Relaxation rate of a birth–death process with stimulated and spontaneous emission

A count n = 0, 1, 2, … rises by one at rate b(n) = 0.5(n + 1) (stimulated and spontaneous emission) and falls by one at rate d(n) = 0.1n(n − 1) + 6 min(n, 2) (pairwise competition + service). Bound the generator's gap Δ, with no cut-off on n.

Bounds are rounded outwards (lower ones down, upper ones up), and the constant B in Hardy's inequality is rounded up. Percentages come from the printed bounds.

For any observable f, the differences f(n+1) − f(n) decay under a tridiagonal matrix whose row n is −d(n), a(n) = b(n) + d(n+1), −b(n+1). Constants drop out, so its lowest level is Δ. A positive trial vector with successive ratios v(n) gives Chen's Barta-type bound Δ ≥ inf κ(n), κ = a(n) − d(n)/v(n−1) − b(n+1)v(n).
With v = 1, κ = 0.2n − 0.5 for n ≥ 2, and runs 5.5, 5.7, −0.1, 0.1, 0.3, 0.5, …. Its least value is at n = 2, and gives no bound.
With v = 2, κ = 0.05n² − 0.35n + 4.5 for n ≥ 2, and runs 4.5, 7.2, 4, 3.9, 3.9, 4, …. Its least value is at n = 3, so Δ ≥ 39/10.

From π(n+1)/π(n) = b(n)/d(n+1), the equilibrium π runs 0.916, 0.076, 0.0063, …, with median 0. Hardy's inequality gives Δ ≥ 1/(4B), where B is the largest product of a tail's probability and the resistance Σ1/(πb) between it and the median. From the unrounded π, the largest is 0.0835 × 2.18 for n ≥ 1. So Δ ≥ 1/(4 × 0.183) ≥ 1.36.

To force κ ≥ x, take p(n) = b(n+1)v(n) from the pivots p(n) = a(n) − x − b(n)d(n)/p(n−1):
n | b | d | a | p at x = 4.8, rounded down | at 4.9, up
0 | 0.5 | 0 | 6.5 | 1.7 | 1.6
1 | 1 | 6 | 13.2 | 4.87 | 4.55
2 | 1.5 | 12.2 | 14.1 | 5.54 | 5.18
3 | 2 | 12.6 | 15.2 | 5.85 | 5.44
4 | 2.5 | 13.2 | 16.5 | 6.05 | 5.54
5 | 3 | 14 | 18 | 6.25 | 5.52
6 | 3.5 | 15 | 19.7 | 6.5 | 5.29
7 | 4 | 16.2 | 21.6 | 6.83 | 4.46
8 | 4.5 | 17.6 | 23.7 | 7.3 | 1.05
9 | 5 | 19.2 | 26 | 8.04 | −70.3
10 | 5.5 | 21 | 28.5 | – | –
As p(9) ≥ (7/5)b(10), continue with v = 7/5. Then κ(10 + j) − 4.8 ≥ (2j² + 38j + 21)/70 ≥ 0, so Δ ≥ 4.8. The pivot −70.3 shows that a finite block has a level at or below 4.9, so Δ ≤ 4.9.

The same two tests, with x optimized:
pivots kept | tail v | Δ ≥ | Δ ≤ | width over the best upper bound | seconds
3 | 21/10 | 3.91 | 5.44 | 32% | 0.03
5 | 2 | 3.99 | 5.20 | 25% | 0.02
8 | 5/3 | 4.752 | 4.96 | 4.3% | 0.02
10 | 11/8 | 4.8117 | 4.866 | 1.1% | 0.02
13 | 6/5 | 4.81872 | 4.8233 | 0.095% | 0.03
15 | 10/9 | 4.81902 | 4.81957 | 0.011% | 0.02
18 | 11/10 | 4.81902 | 4.81905 | <0.001% | 0.02

So 4.81902 ≤ Δ ≤ 4.81905, a width of under 0.001% of the upper bound. Hardy reaches 28% of that bound, and v = 2 reaches 81%. The test function n has ⟨b⟩/Var n ≈ 0.546/0.102, about 1.11 times that bound (uncertified).